Binary alloy on the close-packed bilayer, with V₁, V₁′ and V₃

The infinite close-packed bilayer consists of the integer points (x, y, z) with z = 0 or 1 and x − y ≡ z mod 3, with metric R² = x² + xy + y² + 2z². Each site has an occupation n = 0 or 1, and H = Σ V nᵢnⱼ, counting each pair once, with couplings labelled by symmetry class. A solute atom has n = 1, and a host atom n = 0.

class | R² | example | pairs per site
1 | 3 | (0,0,0) to (1,1,0), Δz = 0 | 3
1′ | 3 | (0,0,0) to (1,0,1), Δz = ±1 | 3/2
3 | 9 | (0,0,0) to (3,0,0), Δz = 0 | 3

Bound the least energy per site E₀ at each concentration θ from 0 to 1/2, for (V₁, V₁′, V₃) = (12, 12, 7), (10, −9, 3), (6, 4, 1), (6, 1, 1) and (12, 4, −1).

With spatial averages θ = ⟨n⟩ and P = ⟨nᵢnⱼ⟩, the energy per site is E = 3V₁P₁ + (3/2)V₁′P₁′ + 3V₃P₃. An inequality that holds in every state of a small cluster can be averaged over all the cluster's symmetry images. That makes it a linear constraint on these moments in any configuration, periodic or not. Below, a, b, c, … are the values on a cluster's sites, in order, and brackets give the classes of their pairs. Coexisting domains of two structures attain the chord between their points (θ, E). Kanamori's method proves a chord to be E₀ by writing E minus the chord as a sum of nonnegative terms.

For (12, 12, 7), E = 36P₁ + 18P₁′ + 21P₃. A search of periodic cells suggests these structures, with moments (θ, P₁, P₁′, P₃):
I: the pure host; (0, 0, 0, 0); E = 0
II: solute atoms only at (0,0,0), (0,2,1), with periods (2,2,0), (−2,4,0) (8-site cell); (1/4, 0, 0, 0); E = 0
III: solute atoms only where x − y ≡ 0, 4 mod 9 (6-site cell); (1/3, 1/9, 0, 0); E = 4
IV: solute atoms only where x + y ≡ 0 mod 2 (4-site cell); (1/2, 1/6, 1/6, 1/6); E = 25/2

Chord I–II is exact, as E = 36P₁ + 18P₁′ + 21P₃ ≥ 0.
On the centred triangle a (0,0,0), b (3,0,0), c (1,1,0), d (0,3,0) [ac, bc, cd in class 1; ab, ad, bd in 3], the integer N = a+b+c+d has ⟨N⟩ = 4θ and ⟨N²⟩ = 4θ + 6P₁ + 6P₃, so (N−1)(N−2) ≥ 0 gives L₁ = 1 − 4θ + 3P₁ + 3P₃ ≥ 0.
On the regular tetrahedron a (2,−1,0), b (0,0,0), c (1,1,0), d (1,0,1) [ab, ac, bc in 1; ad, bd, cd in 1′], N = a+b+c+d has ⟨N⟩ = 4θ and ⟨N²⟩ = 4θ + 6P₁ + 6P₁′, so (N−1)(N−2) ≥ 0 gives L₂ = 1 − 4θ + 3P₁ + 3P₁′ ≥ 0.
Chord II–III is exact, as E − (48θ − 12) = 7L₁ + 5L₂ + 3P₁′ ≥ 0.
On (0,0,0), (3,0,0), (0,3,0) [all pairs in class 3], (a+b+c−1)(a+b+c−2) ≥ 0 gives L₃ = 1 − 3θ + 3P₃ ≥ 0.
Chord III–IV is exact, as E − (51θ − 13) = 6L₁ + 6L₂ + L₃ ≥ 0.

The formation energies E − 75θ are −75/4 (II), −21 (III) and −25 (IV). A linear program at fixed θ also bounds E₀, starting from the range that the one-site moment leaves each term alone (Fréchet's inequalities). The table gives its bound at the θ of II, III and IV as larger clusters are admitted, and the worst gap there, relative to the 25/4 by which IV beats a random arrangement with the same θ, which has E = 75/4.

θ | 1/4 | 1/3 | 1/2 | gap
each term alone (Fréchet) | 0 | 0 | 0 | 200%
plus L on ≤ 3 sites | 0 | 0 | 7/2 | 144%
plus L on ≤ 4 sites | 0 | 4 | 25/2 | 0

For (10, −9, 3), E = 30P₁ − (27/2)P₁′ + 9P₃. The candidates are:
I: θ = 0, E = 0
V: solute atoms only at (0,0,0), (1,3,1), with periods (2,2,0), (−2,4,0) (8-site cell); (1/4, 0, 1/12, 0); E = −9/8
VI: solute atoms only where x + y + z ≡ 0 mod 2 (4-site cell); (1/2, 1/6, 1/3, 1/6); E = 2

On the sites of L₂, N = a+b+c−d has ⟨N⟩ = 2θ and ⟨N²⟩ = 4θ + 6P₁ − 6P₁′, so N(N−1) ≥ 0 gives L₄ = θ + 3P₁ − 3P₁′ ≥ 0.
Chord I–V is exact, as E + (9/2)θ = (9/2)L₄ + (33/2)P₁ + 9P₃ ≥ 0.
On the rhombus a (2,−1,0), b (0,0,0), c (3,0,0), d (1,1,0) [ab, ac, ad, bd, cd in 1; bc in 3], N = a+b+c+d has ⟨N⟩ = 4θ and ⟨N²⟩ = 4θ + 10P₁ + 2P₃, so (N−1)(N−2) ≥ 0 gives L₅ = 1 − 4θ + 5P₁ + P₃ ≥ 0.
Chord V–VI is exact, as E − ((25/2)θ − 17/4) = (19/8)L₁ + (9/2)L₄ + (15/8)L₅ ≥ 0.
The formation energies E − (51/2)θ are −15/2 (V) and −43/4 (VI). At θ = 1/2 the linear program's bound, with Fréchet's inequalities always kept, drops from 2 to −1/4 without L₄ and 11/8 without L₅. No other single L matters there.

For (6, 4, 1), E = 18P₁ + 6P₁′ + 3P₃. The candidates are:
I: θ = 0, E = 0
II: θ = 1/4, E = 0
IV: θ = 1/2, E = 9/2

Chord I–II is exact, as E = 18P₁ + 6P₁′ + 3P₃ ≥ 0.
Chord II–IV is exact, as E − (18θ − 9/2) = (1/4)L₁ + 2L₂ + (9/4)L₅ ≥ 0.
The formation energies E − 27θ are −27/4 (II) and −9 (IV). At θ = 1/2 the linear program's bound drops from 9/2 to 33/10 without L₂ and 15/4 without L₅. No other single L matters there.

For (6, 1, 1), E = 18P₁ + (3/2)P₁′ + 3P₃. The candidates are:
I: θ = 0, E = 0
II: θ = 1/4, E = 0
VII: solute atoms only where y ≡ 0 mod 3 (6-site cell); (1/3, 0, 1/9, 1/3); E = 7/6
IV: θ = 1/2, E = 15/4

Chord I–II is exact, as E = 18P₁ + (3/2)P₁′ + 3P₃ ≥ 0.
Chord II–VII is exact, as E − (14θ − 7/2) = (1/2)L₂ + 3L₅ + (3/2)P₁ ≥ 0.
On (0,0,0), (1,1,0), (−1,2,0) [all pairs in class 1], (a+b+c−1)(a+b+c−2) ≥ 0 gives L₆ = 1 − 3θ + 3P₁ ≥ 0.
Chord VII–IV is exact, as E − ((31/2)θ − 4) = (1/2)L₂ + 3L₅ + (1/2)L₆ ≥ 0.
The formation energies E − (45/2)θ are −45/8 (II), −19/3 (VII) and −15/2 (IV). At θ = 1/2 the linear program's bound drops from 15/4 to 7/2 without L₂ and 73/20 without L₆. No other single L matters there.

For (12, 4, −1), E = 36P₁ + 6P₁′ − 3P₃. The candidates are:
I: θ = 0, E = 0
VIII: solute atoms only where 3x + z ≡ 1 mod 9 (6-site cell); (1/6, 0, 0, 1/6); E = −1/2
VII: θ = 1/3, E = −1/3
IX: solute atoms only where 3x + z ≡ 0, 1, 6 mod 9 (6-site cell); (1/2, 1/6, 2/9, 1/2); E = 35/6

On (0,0,0), (3,0,0) [in class 3], L₇ = ⟨a(1−b)⟩ = θ − P₃ ≥ 0.
Chord I–VIII is exact, as E + 3θ = 3L₇ + 36P₁ + 6P₁′ ≥ 0.
On a (0,0,0), b (1,1,0), c (−1,2,0), d (0,3,0), e (1,0,1), f (−1,1,1), g (0,2,1), add these lines, whose means follow the arrows:
  2a − (b + c + e + f + g) → −3θ
  bc + bd + cd + ef + eg + fg → 6P₁
  3dg + ae + af + be + bg + cf + cg → 9P₁′
  −3ad → −3P₃
  bf + ce − 2ag → 0, in a further class 2, with R² = 6
Over 2⁷ states the least sum is −1, so L₈ = 1 − 3θ + 6P₁ + 9P₁′ − 3P₃ ≥ 0.
Chord VIII–VII is exact, as E − (θ − 2/3) = L₇ + (2/3)L₈ + 32P₁ ≥ 0.
On the sites of L₈, add:
  a − 2(b + c + e + f + g) → −9θ
  ab + ac + bc + ef + eg + fg → 6P₁
  3dg + ae + af + be + bg + cf + cg → 9P₁′
  −3ad → −3P₃
  bf + ce − 2ag → 0, in class 2
Over 2⁷ states the least sum is −3, so L₉ = 1 − 3θ + 2P₁ + 3P₁′ − P₃ ≥ 0.
Chord VII–IX is exact, as E − (37θ − 38/3) = (32/3)L₆ + L₇ + 2L₉ ≥ 0.
The formation energies E − 39θ are −7 (VIII), −40/3 (VII) and −41/3 (IX).

The searches whose results were kept took 0.3 s, with candidate clusters and inequalities already listed.